Two equal rooms joined by two doors

The hard box 0 < x < 8, 0 < y < 3 has a thin hard wall at x = 4, open for 0 < y < 1 and 2 < y < 3. Bound the lowest levels of the continuum −∇².

Bounds, including those on the lowest level's shift, are rounded outwards (lower ones down, upper ones up). Gaps and the shift come from the printed numbers.

Without the wall, the first levels are 73π²/576 = 1.251 and 25π²/144 = 1.713473. With the doors shut, the first is 25π²/144 = 1.713473. At energy E, the mode sin qy with q = mπ/3 has κ = √(q² − E), and with unit value at the wall and zero at both ends, its slope drops there by D = 2κ coth 4κ.

Weinstein's method lowers the levels by relaxing ψ = 0 on the wall to the single condition ∫gψ dy = 0. Take g = 3 on (1, 1.25), 2 on (1.25, 1.75) and 3 on (1.75, 2), so that G = ∫g sin qy dy = [3 cos(q) − cos(5q/4) + cos(7q/4) − 3 cos(2q)]/q. At E = 1.66:

m | κ | D | G | G²/D ≤
1 | 0.75058i | −10.71 | 2.3705 | −0.5246
3 | 2.865 | 5.730 | −1.4597 | 0.3719
5 | 5.075 | 10.15 | 0.204 | 0.0042
7 | 7.216 | 14.43 | 0.673 | 0.0314
9 | 9.336 | 18.67 | −0.787 | 0.0332
11 | 11.447 | 22.89 | 0.305 | 0.0041
13 | 13.55 | 27.10 | 0.258 | 0.0025
15 | 15.655 | 31.31 | −0.472 | 0.0072
17 | 17.756 | 35.51 | 0.277 | 0.0022
19 | 19.855 | 39.71 | 0.054 | 0.0001

The modes that the table skips have G = 0. The later terms add at most 0.0048, for a total of at most −0.063. A negative total means that the constraint removes the one level below E, so λ₁ ≥ 1.66. From above, let ψ solve −∇²ψ = Eψ in each room. Across the doors it is piecewise linear, with 0 at the ends and 1 at 0.5 and 1 at 2.5. Its transform is F = [4 sin(q/2) − 2 sin(q) − 2 sin(2q) + 4 sin(5q/2)]/q². At E = 1.69:

m | κ | D | F | F²D ≤
1 | 0.77031i | −25.496 | 0.48868 | −6.088
3 | 2.860 | 5.720 | 0.8106 | 3.759
5 | 5.072 | 10.14 | 0.2723 | 0.752
7 | 7.214 | 14.43 | −0.139 | 0.279
9 | 9.335 | 18.67 | −0.090 | 0.152
11 | 11.446 | 22.89 | −0.004 | 0.001
13 | 13.55 | 27.10 | 0.003 | 0.001
15 | 15.654 | 31.31 | 0.032 | 0.033
17 | 17.755 | 35.51 | 0.0236 | 0.020
19 | 19.854 | 39.71 | −0.019 | 0.015

The modes that the table skips have F = 0. The later terms add at most 0.042, for a total of at most −1.034. This has the sign of ∫|∇ψ|² − Eψ², so λ₁ ≤ 1.69. With several functions of each kind the sums become matrices, whose negative eigenvalues count the levels. The first row below starts afresh, with a constant g on each piece of wall and a single hat function in each door, and later rows subdivide these, most finely near the wall's tips. Levels that the first row already fixes to within 0.05% are left out.

functions g, ψ | λ₁ | λ₃ | λ₅ | λ₁'s gap/shift | time
1, 2 | 1.663 to 1.686 | 3.346 to 3.442 | 4.54 to 4.90 | 53% | 0.1 s
4, 4 | 1.666 to 1.677 | 3.360 to 3.405 | 4.824 to 4.866 | 25% | 0.1 s
8, 10 | 1.6689 to 1.6716 | 3.373 to 3.385 | 4.839 to 4.850 | 6.2% | 0.2 s
18, 24 | 1.67005 to 1.67026 | 3.377 to 3.379 | 4.843 to 4.845 | 0.49% | 0.3 s

The shift of λ₁ from the shut room is 0.04321 to 0.04343, and the table divides by the first. This shift is also the splitting from the lowest odd state, since that ignores the doors.